Two spinless fermions on a ring with two barriers

Two spinless fermions (ħ = m = 1) move in the continuum on a ring of circumference 16, with −8 ≤ x ≤ 8, in the potential v(x) = 0.5χ[−4.25, −3.75] + 2χ[3.5, 4.5], where χ is 1 on its interval and 0 elsewhere. They have the Rydberg-dressed repulsion w(r) = 1/[1 + r⁶] along the chord r = (16/π)|sin(πΔx/16)|. E is the lowest level without flux. What does a flux Φ of half a quantum do?

Bounds, including those on one-particle levels, are rounded outwards (lower ones down, upper ones up). Tabulated gaps come from the printed numbers.

The lowest one-particle levels are:
Φ | orbital | free wavenumber | energy to first order in v | certified at least
0 | 1 | 0 | 0 + 0.14063 | 0.04020
0 | 2, 3 | ±(1/8)π | 0.07711 + 0.14062 ± 0.13734 | 0.07954, 0.19522
0 | 4, 5 | ±(1/4)π | 0.30843 + 0.14062 ± 0.12777 | 0.31807, 0.48989
½ | 1, 2 | ±(1/16)π | 0.01928 + 0.14063 ± 0.10860 | 0.04256, 0.07417
½ | 3, 4 | ±(3/16)π | 0.17349 + 0.14062 ± 0.10250 | 0.20875, 0.29561
Dropping w gives E ≥ 0.04020 + 0.07954 = 0.11974.

A preliminary trial state gives E ≤ 0.13. Bazley's inequality w ≥ P[P(w + c)⁻¹P]⁻¹P − c holds for any projection P and shift c > 0. If P keeps the orbital products with energy under the cutoff 0.13 + c, all others stay at or above 0.13, and a finite matrix gives the bound. For the orbitals (1,2) alone, ⟨w⟩ ≈ 0.1579 − 0.1547 ≈ 0.0032 would become 1/9.893 − 0.1 ≈ 0.0011 at c = 0.1. The cutoff 0.23 keeps one state and gives 0.120. The best trial state's main configurations in the first eight orbitals have these uncertified weights.
orbitals | energy | in that matrix's lowest state | in the best trial state
(1,2) | 0.04020 + 0.07954 = 0.11974 | 1.0000 | 0.9986
(2,3) | 0.07954 + 0.19522 = 0.27476 | left out | 0.0009
all others | – | under 0.0005 | 0.0005

Rayleigh–Ritz gives upper bounds, and gaps are relative to w's effect, 0.00248.
c | cutoff | states | lower | upper | gap | time
0.1 | 0.23 | 1 | 0.1208 | 0.1230 | 89% | 20 ms
0.3 | 0.43 | 5 | 0.1213 | 0.1228 | 60% | 20 ms
1 | 1.13 | 17 | 0.12192 | 0.12251 | 24% | 20 ms
3 | 3.13 | 55 | 0.12216 | 0.12229 | 5.2% | 30 ms
10 | 10.13 | 193 | 0.1222062 | 0.1222160 | 0.40% | 70 ms
So 0.1222062 ≤ E ≤ 0.1222160. Even without w, the enclosures of the orbital energies would leave a gap of 6.9×10⁻⁶. The trial state has ⟨w⟩ ≈ 0.00190 and largest natural occupations 1.000, 1.000, under 0.001, under 0.001.

The same method encloses the other state.
state | bound without w | main orbitals and weight | lower | upper | minus E
lowest level at Φ = ½ | 0.11673 | (1,2), over 99% | 0.119388 | 0.119401 | [−0.0028280, −0.0028052]
The flux lowers the ground state by between 0.0028052 and 0.0028280.

Other repulsions give:
w | ground state at Φ = 0 | at Φ = ½ | shift
0.1/[1 + r⁶] | [0.12006, 0.12007] | [0.11707, 0.11709] | [−0.00300, −0.00297]
0.25/[1 + r⁶] | [0.12049, 0.12051] | [0.11754, 0.11756] | [−0.00297, −0.00293]
0.5/[1 + r⁶] | [0.12114, 0.12115] | [0.11824, 0.11826] | [−0.00291, −0.00288]
1.5/[1 + r⁶] | [0.12306, 0.12308] | [0.12030, 0.12032] | [−0.00278, −0.00274]